Temple's inequality by Wick ordering in two dimensions

(a) A particle in two dimensions has H = −∇² + V with V = 2x⁴ + x²y² + y⁴/2 + x² − xy/5 + y² (ħ²/2m = 1). E₀ is its lowest energy. Enclose E₀ from the mean and variance of H in a Gaussian.
(b) As in (a), with V = 2x⁴ + x²y² + y⁴/2 + 4x² − xy/5 + y².

Bounds are rounded outwards (lower ones down, upper ones up), and energy variances are rounded up. Gaps and percentages come from the rounded numbers as printed.

(a) The ground state is unchanged by every reversal of coordinates that keeps V; let E₁ be the next such level. With V₀ = 9x²/4 + 9y²/4,
  V − V₀ = 2(x² + y²/8 − 5/16)² + (15/32)(y² − 7/6)² + (1/2)(xy − 1/5)² − 64/75
V₀'s first such excited state is the one that grows as x² times its Gaussian, at 3/2 + 3/2 + 3 + 3 = 9, so E₁ ≥ 9 − 64/75 > 81/10 = ρ. If E₁ ≥ ρ, then (H − E₀)(H − ρ) ≥ 0, so a state of mean energy η < ρ and variance σ² gives Temple's bounds η − σ²/(ρ − η) ≤ E₀ ≤ η.

If a Gaussian φ² gives x the variance α, the Wick powers :x²: = x² − α, :x³: = x³ − 3αx and :x⁴: = x⁴ − 6αx² + 3α² are orthogonal, with ⟨(:xⁿ:)²⟩ = n!αⁿ. Mixed powers are their products. In them, the constant term of Hφ/φ is η and the rest gives σ².

Take φ = e^(−x² − y²), with variances (1/4, 1/4). Then
  Hφ/φ = 2x⁴ + x²y² + y⁴/2 − 3x² − xy/5 − 3y² + 4
    = 2:x⁴: + :x²y²: + (1/2):y⁴: + (1/4):x²: − (1/5):xy: − 2:y²: + 97/32
  σ² = 2²(3/32) + (1/64) + (1/2)²(3/32) + (1/4)²(1/8) + (1/5)²(1/16) + 2²(1/8) ≤ 0.925
with 54% of that from :y²:. So η = 97/32 and E₀ ≥ 97/32 − 0.925/(81/10 − 97/32) = 73931/25952 > 2.848.

Take φ = e^(−9x²/8 − 3y²/4), with variances (2/9, 1/3). Then
  Hφ/φ = 2x⁴ + x²y² + y⁴/2 − 65x²/16 − xy/5 − 5y²/4 + 15/4
    = 2:x⁴: + :x²y²: + (1/2):y⁴: − (17/16):x²: − (1/5):xy: − (1/36):y²: + 641/216
  σ² = 2²(128/2187) + (16/729) + (1/2)²(8/27) + (17/16)²(8/81) + (1/5)²(2/27) + (1/36)²(2/9) ≤ 0.445
with 53% of that from :x⁴:. So η = 641/216 and E₀ ≥ 641/216 − 0.445/(81/10 − 641/216) > 2.880.

So 2.880 ≤ E₀ ≤ 2.968, a gap of 3.0% of the zero-point energy. Numerically (uncertified) E₀ ≈ 2.9350. On the same scale the lower bounds 2.848 and 2.880 miss it by 3.0% and 1.9%, and the upper bounds 3.032 and 2.968 by 3.3% and 1.1%.

(b) With V₀ = 25x²/4 + 9y²/4,
  V − V₀ = 2(x² + y²/8 − 9/16)² + (15/32)(y² − 31/30)² + (1/2)(xy − 1/5)² − 173/150
V₀'s first such excited state is the one that grows as y² times its Gaussian, at 5/2 + 3/2 + 3 + 3 = 10, so E₁ ≥ 10 − 173/150 > 44/5 = ρ.

Take φ = e^(−3x²/2 − y²), with variances (1/6, 1/4). Then
  Hφ/φ = 2x⁴ + x²y² + y⁴/2 − 5x² − xy/5 − 3y² + 5
    = 2:x⁴: + :x²y²: + (1/2):y⁴: − (11/4):x²: − (1/5):xy: − (25/12):y²: + 119/32
  σ² = 2²(1/54) + (1/144) + (1/2)²(3/32) + (11/4)²(1/18) + (1/5)²(1/24) + (25/12)²(1/8) ≤ 1.07
with 51% of that from :y²:. So η = 119/32 and E₀ ≥ 119/32 − 1.07/(44/5 − 119/32) > 3.508.

Take φ = e^(−5x²/4 − 3y²/4), with variances (1/5, 1/3). Then
  Hφ/φ = 2x⁴ + x²y² + y⁴/2 − 9x²/4 − xy/5 − 5y²/4 + 4
    = 2:x⁴: + :x²y²: + (1/2):y⁴: + (29/60):x²: − (1/5):xy: − (1/20):y²: + 541/150
  σ² = 2²(24/625) + (4/225) + (1/2)²(8/27) + (29/60)²(2/25) + (1/5)²(1/15) + (1/20)²(2/9) ≤ 0.268
with 57% of that from :x⁴:. So η = 541/150 and E₀ ≥ 541/150 − 0.268/(44/5 − 541/150) > 3.555.

So 3.555 ≤ E₀ ≤ 3.607, a gap of 1.4% of the zero-point energy. Numerically (uncertified) E₀ ≈ 3.5932. On the same scale the lower bounds 3.508 and 3.555 miss it by 2.4% and 1.1%, and the upper bounds 3.719 and 3.607 by 3.5% and 0.38%.